Weighted cluster bounds for the Hubbard model on the sawtooth chain at n = 1

Spin-½ electrons move on an infinite one-dimensional lattice with sites A and B in each cell. Each cell's bonds, with the far end's cell offset in brackets, are of two types:
  α (base): A–A(1)
  β (teeth): A–B, B–A(1)
Coordination numbers are 4 for A, and 2 for B.

  H = −Σ_bonds t T_ij + Σ_sites U d_i,

with T_ij = Σ_σ (c†_iσ c_jσ + h.c.), n_i = n_i↑ + n_i↓ and d_i = n_i↑ n_i↓. Here t = 1 and U = 8. There is n = 1 electron per site, and e is the ground-state energy per site. How well do clusters of 2 to 8 sites, and stars, bound e from below?

Bounds are rounded outwards (lower ones down, upper ones up), and levels are rounded down unless marked “about”. Unless stated otherwise, gaps and percentages come from the printed numbers.

Single bonds. Sharing each site's terms equally among its bonds writes H − μ Σ n_i, with μ = 4, as a sum of two-site operators h.
  α, 1 per cell (1 = A, 2 = A): h = −T_12 + 2(d_1 + d_2) − (n_1 + n_2). Its covalent and even ionic singlets form [[−2, −2], [−2, 0]]. With N = 0 to 4 electrons the lowest levels are 0, −2, −1 − √5 ≥ −3.2361, −2 and 0.
  β, 2 per cell (1 = A, 2 = B): h = −T_12 + 2 d_1 + 4 d_2 − n_1 − 2 n_2. Its covalent and even ionic singlets form [[−3, −2], [−2, 0]]. The levels are 0, −1.5 − 0.5√5 ≥ −2.6181, −4, −1.5 − 0.5√5 ≥ −2.6181 and 0.
A cell has ⟨Σ n_i⟩ = 2, so e ≥ [−3.2361 + 2 × (−4) + 4 × 2]/2 ≥ −1.6181.

Stars. Give each site its own terms, with μ = 4, and half of each of its bonds. Its neighbours then enter through a single orbital 2, with hopping ½√(Σt²).
  A: Σt² = 4 × 1², so h = −T_12 + 8 d_1 − 4 n_1, with lowest levels 0, −2 − √5 ≥ −4.2361, −2 − 2√2 ≥ −4.8285, −2 − √5 ≥ −4.2361 and 0 for N = 0 to 4.
  B: Σt² = 2 × 1², so h = −√0.5 T_12 + 8 d_1 − 4 n_1, with lowest levels 0, −2 − 1.5√2 ≥ −4.1214, −2 − √6 ≥ −4.4495, −2 − 1.5√2 ≥ −4.1214 and 0 for N = 0 to 4.
So e ≥ [−4.8285 − 4.4495 + 4 × 2]/2 = −0.6390.

Upper bounds come from trial states. Uncorrelated sites, filled at random so as to minimize just the on-site terms, have energy 0. A Hartree–Fock state (local spins up to 0.48, a net spin of 0.12 per site) gives e ≤ −0.2767. Matrix-product states of bond dimension 16 and 40 give e ≤ −0.3645 and −0.3646. A gap is the distance from a lower bound to −0.3646, relative to the energy 0.3646 gained over the uncorrelated sites.

Anderson's clusters. Averaging a ground state over the lattice's symmetries keeps its energy and gives equivalent terms equal means. So if a cluster operator h has the same total coefficient, for each type of term, as one cell of H − μ Σ n_i, then 2e − 2μ = ⟨h⟩, which is at least the lowest level λ of h over all sectors of particle number and Sᶻ. Each bound has its own best μ, and a cluster's means refer to a mixture of the lowest states of h with the right density. The table gives the lower bound on e when each total is shared equally, and when the shares are optimized. Sites are named by position, so B1 is site B of cell 1.
row | sites | shape | bonds | largest sector | equal weights | optimized | gap | seconds
(a) | A0 B0 A1 | triangle | 1α 2β | 9 | −0.5615 | −0.5615 | 54% | <0.1
(b) | A0 B0 A1 B1 | triangle, one dangling site | 1α 3β | 36 | −0.6229 | −0.5554 | 52% | 0.1
(c) | A0 B0 A1 B1 A2 | two triangles | 2α 4β | 100 | −0.4651 | −0.4152 | 14% | 0.2
(d) | A0 B0 A1 B1 A2 B2 | two triangles, one dangling site | 2α 5β | 400 | −0.5000 | −0.4065 | 11% | 0.9
(e) | A0 B0 A1 B1 A2 B2 A3 | three triangles | 3α 6β | 1225 | −0.4313 | −0.3848 | 5.5% | 1
(f) | A0 B0 A1 B1 A2 B2 A3 B3 | three triangles, one dangling site | 3α 7β | 4900 | −0.4571 | −0.3819 | 4.7% | 28
With equal weights (b), (d) and (f) each lose to some smaller cluster. Optimized, (c) with 5 sites beats every equal-weight row.

Number the sites as listed, from 1. Row (b) has bonds α 13, β 12 23 34. Its optimized weights, at μ = 3.64, round to
  h = −T_13 − 0.84 T_12 − 0.97 T_23 − 0.19 T_34 + 3.34 d_1 + 4.66 d_3 + 8.01 d_2 − 0.01 d_4 − 1.54 n_1 − 2.1 n_3 − 3.64 n_2.
With 0, 1, 2, … electrons the lowest levels are about 0.00, −4.59, −7.78, −8.388, −8.391, −8.395, −6.61, −3.41, 1.44. The proved minimum gives e ≥ [−8.3952 + 3.64 × 2]/2 = −0.5576. A separate certificate, not shown, has less rounded coefficients, and its own minimum over all particle numbers gives −0.5554.

Row (c) has bonds α 13 35, β 12 23 34 45. Its optimized weights, at μ = 3.88, round to
  h = −(T_13 + T_35)/2 − 0.71(T_12 + T_45)/2 − 1.29(T_23 + T_34)/2 + 1.59(d_1 + d_5)/2 + 6.41 d_3 + 8(d_2 + d_4)/2 − 0.64(n_1 + n_5)/2 − 3.24 n_3 − 3.88(n_2 + n_4)/2.
The levels are about 0.00, −3.89, −6.37, −8.06, −8.590, −8.590, −8.18, −7.49, −5.65, −3.27, 0.48. The proved minimum gives e ≥ [−8.5904 + 3.88 × 2]/2 = −0.4152.

Row (d) has bonds α 13 35, β 12 23 34 45 56. Its optimized weights, at μ = 4.41, round to
  h = −0.45 T_13 − 0.55 T_35 − 0.28 T_12 − 0.57 T_23 − 0.65 T_34 − 0.42 T_45 − 0.08 T_56 + 0.49 d_1 + 5.93 d_3 + 1.58 d_5 + 3.51 d_2 + 4.49 d_4 − 0.34 n_1 − 3.14 n_3 − 0.93 n_5 − 1.93 n_2 − 2.49 n_4 + 0.01 n_6.
The levels are about 0.00, −3.89, −6.69, −8.53, −9.43, −9.636, −9.634, −9.627, −9.42, −8.71, −7.16, −5.01, −1.64. The proved minimum gives e ≥ [−9.6362 + 4.41 × 2]/2 = −0.4081. A separate certificate with less rounded coefficients gives −0.4065.

Row (e) has bonds α 13 35 57, β 12 23 34 45 56 67. In its certificate, at μ = 4.28, h is the sum over rows of the coefficient times the average of the operators.
operators | equal share | mean at equal shares (uncertified) | optimized coefficient, rounded
T_ij on α bonds, total −1:
  T_13, T_57 | 2/3 | 0.62 | −0.47
  T_35 | 1/3 | 0.76 | −0.53
T_ij on β bonds, total −2:
  T_12, T_67 | 1/3 | 0.77 | −0.34
  T_23, T_56 | 1/3 | 0.24 | −0.67
  T_34, T_45 | 1/3 | 0.45 | −0.99
d_i on A, total 8:
  d_1, d_7 | 1/2 | 0.04 | 0.43
  d_3, d_5 | 1/2 | 0.08 | 7.57
d_i on B, total 8:
  d_2, d_6 | 2/3 | 0.03 | 4.1
  d_4 | 1/3 | 0.04 | 3.9
n_i on A, total −4.28:
  n_1, n_7 | 1/2 | 0.99 | −0.2
  n_3, n_5 | 1/2 | 1.01 | −4.08
n_i on B, total −4.28:
  n_2, n_6 | 2/3 | 1.00 | −2.13
  n_4 | 1/3 | 1.01 | −2.15
The levels are about 0.00, −3.14, −5.69, −7.07, −8.20, −9.16, −9.332, −9.330, −9.20, −9.03, −8.22, −7.15, −5.76, −3.49, −1.12. The proved minimum gives e ≥ [−9.3319 + 4.28 × 2]/2 ≥ −0.3860. A separate certificate with less rounded coefficients gives −0.3848. Equal weights let ⟨T_12⟩ exceed ⟨T_23⟩ by 0.53, and the optimum brings both to about 0.57.

Reweighting (e) gains 0.0465, or 70% of its gap at equal weights. By the unrounded bounds of separate runs, reweighting only T_ij gives 11% of that gain, only d_i gives 9% and only n_i gives 1%. Reweighting all but T_ij gives 16%, all but d_i gives 12% and all but n_i gives 22%.

The gap 0.0202 of (e) splits among the terms of H by the difference of their uncertified means:
term | coefficient per site | mean in the bound | in the best trial state | part of the gap
T_ij on α bonds | −0.5 | 0.41650 | 0.28196 | 0.067
T_ij on β bonds | −1 | 0.57249 | 0.57434 | −0.002
d_i on A | 4 | 0.05905 | 0.05273 | −0.025
d_i on B | 4 | 0.03994 | 0.03494 | −0.020

Result: −0.3819 ≤ e ≤ −0.3646, a gap of 4.7%. The lower bound comes from row (f), by a separate certificate that is not shown. The best mean-field energy found, −0.2767, is too high by 0.0879 to 0.1052.